Bounds from concavity in the Hubbard model on the dimerized chain at n = 1

Spin-½ electrons move on an infinite one-dimensional lattice with sites A and B in each cell. Each cell's bonds, with the far end's cell offset in brackets, are of two types:
  α (strong): A–B, with t = 1
  β (weak): B–A(1), with t = 0.7
Each site has two bonds.

  H = −Σ_bonds t T_ij + Σ_sites (U/2) q_i²,

with T_ij = Σ_σ (c†_iσ c_jσ + h.c.) and q_i = n_i − 1. Here U = 4. There is n = 1 electron per site, and e is the ground-state energy per site. Let x = 0.7 be the hopping on the β bonds. What do energy bounds at other values of x prove about w = ⟨∂H/∂x⟩ per site, in any ground state at x = 0.7?

Bounds on e and w are rounded outwards (lower ones down, upper ones up). Gaps come from the printed numbers.

Here w = −0.5⟨T_ij on β bonds⟩, averaged over equivalent terms. The ground state at x = 0.7 is a trial state at any other x, so e(x) ≤ e(0.7) + (x − 0.7)w. A lower bound at a larger x therefore limits w from below, and one at a smaller x from above.

Lower bounds come from Anderson's argument. In a symmetry-averaged state equivalent terms have equal means, so one cell of H has the same mean as any cluster operator h with the same total coefficient for each type of term. That mean is at least the lowest level of h over all particle numbers. All sites are equivalent. The coefficients are optimized on the sites A0 B0 A1 B1, and then on A0 B0 A1 B1 A2 B2 A3 B3, there with T_ij and S_i·S_j allowed on further pairs (S_i the spin at i), in 6 s a point. Sites are named by position, so B1 is site B of cell 1. Upper bounds are from matrix-product states of bond dimension up to 56. The gap between the two is given relative to the energy that the upper bound gains over uncorrelated sites, filled at random so as to minimize just the on-site terms. These have energy 0.

At x = 0.7, with sites numbered from 1 as listed, the coefficients on four sites round to
  h = −(T_12 + T_34)/2 − 0.7 T_23 + 0.45(q_1² + q_4²)/2 + 3.55(q_2² + q_3²)/2.
With 0, 1, 2, … electrons the lowest levels are about 4.00, 1.42, −0.34, −0.74, −1.068, −0.74, −0.34, 1.42, 4.00. The proved minimum gives e ≥ −1.0678/2 = −0.5339.

At x = 1.4, the coefficients on four sites round to
  h = −(T_12 + T_34)/2 − 1.4 T_23 + 0.26(q_1² + q_4²)/2 + 3.74(q_2² + q_3²)/2.
The levels are about 4.00, 0.65, −1.48, −1.73, −1.892, −1.73, −1.48, 0.65, 4.00. The proved minimum gives e ≥ −1.8920/2 = −0.9460.

The table's other lower bounds, including all those on 8 sites, come from separate certificates that are not shown. Unless stated otherwise, what follows uses the better lower bound in each row.
x | lower bound, 4 sites | lower bound, 8 sites | upper bound | gap
0 | −0.4143 | −0.4143 | – | –
0.175 | −0.4205 | −0.4181 | – | –
0.35 | −0.4405 | −0.4299 | −0.4297 | 0.047%
0.525 | −0.4771 | −0.4510 | – | –
0.7 | −0.5339 | −0.4844 | −0.4818 | 0.54%
1.05 | −0.7098 | −0.6184 | – | –
1.4 | −0.9460 | −0.8534 | −0.8452 | 0.97%
2.1 | −1.5066 | −1.4266 | – | –
2.8 | −2.1227 | −2.0539 | – | –

The chords from x = 0.7 are:
  to 0: w ≤ (−0.4818 + 0.4143)/0.7 ≤ −0.096
  to 0.175: w ≤ (−0.4818 + 0.4181)/0.525 ≤ −0.121
  to 0.35: w ≤ (−0.4818 + 0.4299)/0.35 ≤ −0.148
  to 0.525: w ≤ (−0.4818 + 0.4510)/0.175 ≤ −0.176
  to 1.05: w ≥ (−0.6184 + 0.4818)/0.35 ≥ −0.391
  to 1.4: w ≥ (−0.8534 + 0.4818)/0.7 ≥ −0.531
  to 2.1: w ≥ (−1.4266 + 0.4818)/1.4 ≥ −0.675
  to 2.8: w ≥ (−2.0539 + 0.4818)/2.1 ≥ −0.749
So −0.391 ≤ w ≤ −0.176, from x = 1.05 and 0.525. The trial state has −0.216 (uncertified). With four sites the range is −0.652 to −0.118.

At x = 0.35 the best chords go to 0.525 and 0.175: w ≥ (−0.4510 + 0.4297)/0.175 ≥ −0.122 and w ≤ (−0.4297 + 0.4181)/0.175 ≤ −0.066, against −0.091 in the trial state.
At x = 1.4 the best chords go to 2.1 and 1.05: w ≥ (−1.4266 + 0.8452)/0.7 ≥ −0.831 and w ≤ (−0.8452 + 0.6184)/0.35 ≤ −0.648, against −0.760 in the trial state.
Thus w falls by at least 0.526 from x = 0.35 to 1.4. Concavity also fills in the table: e(0.875) is at least the average of −0.4844 and −0.6184, so at least −0.5514, and at most −0.4818 + 0.175 × (−0.176) ≤ −0.5126.